Can H₄³⁺ as a piece of the diamond lattice hold together at any size?

Nuclei 1–4, each of charge 1, are fixed at (0,0,1), (1,1,0), (2,2,1) and (3,3,0), in units of a/√3. An electron in ℝ³, at distances r₁, …, r₄ from them, has H = −½Δ − 1/r₁ − 1/r₂ − 1/r₃ − 1/r₄ in atomic units. Does its ground energy E(a), plus the nuclear repulsion, ever fall below hydrogen's −0.5? If the charges are multiplied by t, below which t* does some size fall under the scaled atom's −0.5t²?

Bounds are rounded outwards (lower ones down, upper ones up), with coefficients of −1/a² rounded up and sizes after "up to" rounded down. The gap comes from the printed bounds.

The point group C₂h makes the sites within {1,4} and {2,3} equivalent. The repulsion is u/a with u = 3/1 + 2/1.63 + 1/2.52, which with exact distances is between 4.62 and 4.63. So H₄³⁺ can be bound only where B = a(−0.5 − E) exceeds u.

Large a. For any vector field F, ‖∇ψ + Fψ‖² ≥ 0 shows that E is above the least value of W = potential + ½div F − ½F². Take F radial, of size Z(1 − r²/(0.5a)²), within 0.5a of each nucleus Z, and zero elsewhere. There the other charges Z′, at distances xa, attract by at most Φ/a + Gr/a², with Φ = Σ Z′/x and G = Σ Z′/(x(x − 0.5)). So W ≥ −Z²/2 − Φ/a − Gr/a² + (Z²r²/2 − 2Zr)/(0.5a)². Minimizing over r leaves −Z²/2 − Φ/a − (2 + 0.25G/Z)²/(0.5a²). Outside, W is harmonic, and it jumps up on leaving a sphere, so it is no lower. With exact distances and Φ and G rounded up, E is above the least of these:
site 1: Φ = 1/1 + 1/1.63 + 1/2.52 ≈ 2.01 and G = 1/(1×0.5) + 1/(1.63×1.13) + 1/(2.52×2.02) ≈ 2.74, giving −0.5 − 2.01/a − 14.5/a²;
site 2: Φ = 2/1 + 1/1.63 ≈ 2.62 and G = 2/(1×0.5) + 1/(1.63×1.13) ≈ 4.55, giving −0.5 − 2.62/a − 19.7/a².

Small a. E rises with a (Lieb–Simon) from the united atom's −8, so B ≤ u up to a = 4.62/7.5 ≥ 0.61. Birman–Schwinger floors carry that on. They keep 8 shells of Sturmians a site, and overstate the attraction by giving all later shells the next one's strength, 1/9:
E(0.61) ≥ −4.02 covers a ≤ 4.62/3.52, so up to 1.3.
E(1.3) ≥ −2.58 covers a ≤ 4.62/2.08, so up to 2.2.
E(2.2) ≥ −1.82 covers a ≤ 4.62/1.32, so up to 3.5.
E(3.5) ≥ −1.33 covers a ≤ 4.62/0.83, so up to 5.5.
E(5.5) ≥ −1.04 covers a ≤ 4.62/0.54, so up to 8.5.
E(8.5) ≥ −0.916 covers a ≤ 4.62/0.416, so up to 11.
From 11 on, the large-a formula gives B ≤ 4.5 ≤ 4.62. So no size of this H₄³⁺ is bound. With 1, 2, 3, 4 and 6 shells the steps only get to 1.6, 2.9, 4.4, 5.8 and 8.7. It takes 6 steps with 8 shells (0.6 s) and 6 steps with 12 shells (3.8 s).

Charges times t, at size a/t, have t² times the energy and t³ times the repulsion, so t* = sup B/u. (Below it the cluster beats one atom and bare nuclei, though it may still break up in other ways.) The floors below use 13 shells, or where starred Neumann bracketing with a sphere around each nucleus. Between rows E rises, and a²E lies above its chord, being a minimum of functions linear in a. That gives a ceiling on B throughout the stretch from the row before. The last column, from Gaussians, is uncertified.
a | E ≥ | B ≤ | B ≤, throughout | B ≈
0.5 | −4.433 | 1.97 | 2.22 | 1.97
1 | −3.031 | 2.54 | 2.54 | 2.53
1.5 | −2.343 | 2.77 | 2.77 | 2.76
2 | −1.932 | 2.87 | 2.87 | 2.86
2.5 | −1.658 | 2.90 | 2.90 | 2.89
3 | −1.464 | 2.90 | 2.91 | 2.88
4 | −1.210 | 2.84 | 2.91 | 2.82
5 | −1.058 | 2.79 | 2.85 | 2.75
6 | −0.9609 | 2.77 | 2.81 | 2.69
8 | −0.8536 | 2.83 | 2.88 | 2.63
10 | −0.8000 | 3.00 | 3.01 | 2.62
12 | −0.7709 | 3.26 | 3.26 | 2.61
15 | −0.7496 | 3.75 | 3.75 | 2.61
20 | −0.6765* | 3.53 | 3.83 | 2.61
Beyond 20, the large-a formula gives B ≤ 3.61. At a = 2.5 a Sturmian trial function has E ≤ −1.652, so B reaches 2.88. The ceiling 3.83 comes from 15 ≤ a ≤ 20, where B is really about 2.61, so most of the slack there is in the floors. So 2.88/4.63 ≤ t* ≤ 3.83/4.62, or t* is in [0.622, 0.830], a gap of 33% of the lower end.